A ground-state bootstrap for the XYZ chain

Each site n ∈ ℤ has a spin ½, with Pauli matrices Xₙ, Yₙ, Zₙ, and

H = Σₙ [XₙXₙ₊₁ + 0.25 YₙYₙ₊₁ − 2 ZₙZₙ₊₁].

Without a trial state, bound ⟨XₙXₙ₊₁⟩ and the energy per site, e, in every translation-invariant ground state.

Bounds are rounded outwards (lower ones down, upper ones up). Widths and percentages come from the printed bounds.

A ground state is stationary and no local operator A can lower its energy, so ⟨[H, A]⟩ = 0 and ⟨A†[H, A]⟩ ≥ 0. Here

[H, Xₙ] = 2i(−0.25Yₙ₋₁Zₙ − 2Zₙ₋₁Yₙ − 2YₙZₙ₊₁ − 0.25ZₙYₙ₊₁),
[H, Yₙ] = 2i(Xₙ₋₁Zₙ + 2Zₙ₋₁Xₙ + 2XₙZₙ₊₁ + ZₙXₙ₊₁),
[H, Zₙ] = 2i(−Xₙ₋₁Yₙ + 0.25Yₙ₋₁Xₙ + 0.25XₙYₙ₊₁ − YₙXₙ₊₁).

A semidefinite program over locally translation-invariant density matrices on three spins gives only ⟨XₙXₙ₊₁⟩ ≥ −1. Each line adds one equation, or the real part of one inequality, rescaled and with its strings translated to the origin. It was picked for its gain and brevity, from up to 12 violated ones tried at that step. Its value at the previous optimum and the program's new bound follow. Any last steps that gained almost nothing are left out.
- A = X₁ − X₂ + iY₁Z₂: ⟨3X₁X₂ + 5Y₁Y₂ + 23Z₁Z₂ + Y₁Y₃ − 8Z₁Z₃⟩ ≥ 7 (was −3.00), and now ⟨XₙXₙ₊₁⟩ ≥ −0.931.

Starting afresh from ⟨XₙXₙ₊₁⟩ ≤ 1:
- A = 2Z₁ + iY₁X₂: ⟨20X₁X₂ + 5Y₁Y₂ − 10Z₁Z₂ + 8X₁X₃⟩ ≤ −8 (was 28.00), and now ⟨XₙXₙ₊₁⟩ ≤ 0.271.
- A = Z₁ + 3Z₂: ⟨37X₁X₂ − 2Y₁Y₂⟩ ≤ 0 (was 11.03), and now ⟨XₙXₙ₊₁⟩ ≤ 0.016.
- A = Y₁ − iX₁Z₂: ⟨8X₁X₂ + 5Y₁Y₂ − 16Z₁Z₂ + 8Z₁Z₃⟩ ≤ −8 (was 0.49), and now ⟨XₙXₙ₊₁⟩ ≤ 0.001.

Starting afresh from e ≤ 2.343:
- A = X₁ + iY₁Z₂: ⟨5X₁X₂ + 2Y₁Y₂ − 16Z₁Z₂ + 8Z₁Z₃⟩ ≤ −8 (was 23.16), and now e ≤ 0.009.
- A = 2Z₁ + iX₁Y₂ + iY₁X₂: ⟨23X₁X₂ + 2Y₁Y₂ − 10Z₁Z₂ + 8X₁X₃ − 2Y₁Y₃ − 16Z₁Z₃⟩ ≤ −6 (was 22.52), and now e ≤ −0.748.
- A = 2X₁X₂ − 2Y₁Y₂ − Z₁Z₂: ⟨20X₁X₂ + 5Y₁Y₂ − 64Z₁Z₂ − 16X₁X₃ + 4Y₁Y₃ − 64Z₁Z₃⟩ ≤ 0 (was 6.70), and now e ≤ −0.788.

The state may be averaged over complex conjugation and over the Pauli strings that commute with H, which settles many equations. With the remaining ones that fit the window (for single strings A within it), and the inequalities of all A on k adjacent spins, the bounds are as follows. Widths are those of e, relative to the estimate |e| ≈ 2.07337 from the trial state below.

spins | k | equations | ⟨XₙXₙ₊₁⟩ | e | width / |e| | time
3 | 2 | 0 | −0.917 to −0.094 | −2.144 to −0.916 | 59% | 0.08 s
4 | 3 | 6 | −0.749 to −0.175 | −2.144 to −1.310 | 40% | 0.2 s
5 | 4 | 18 | −0.651 to −0.190 | −2.088 to −1.510 | 28% | 3 s
6 | 4 | 96 | −0.579 to −0.196 | −2.088 to −1.660 | 21% | 7 s

A matrix-product state of bond dimension 16 has ⟨XₙXₙ₊₁⟩ = −0.2003 and proves e ≤ −2.07337. On six spins:

conditions | ⟨XₙXₙ₊₁⟩
equations only | −0.835 to 0.831
equations, k = 1 | −0.835 to 0.184
equations, k = 2 | −0.650 to −0.123
equations, k = 3 | −0.580 to −0.195
equations, k = 4 | −0.579 to −0.196
e ≤ −2.07337 only | −0.367 to −0.148
equations, k = 4, e ≤ −2.07337 | −0.268 to −0.197

The interval from commutators, of width 0.383, is 1.7 times wider than the one from the trial energy, of width 0.219. On six spins positivity alone gives e ≥ −2.088, and commutators add nothing to these digits. Without a trial state, the best bounds are −0.579 ≤ ⟨XₙXₙ₊₁⟩ ≤ −0.196 and −2.088 ≤ e ≤ −1.660. They come from the first table's row for six spins. The programs' certificates are not printed.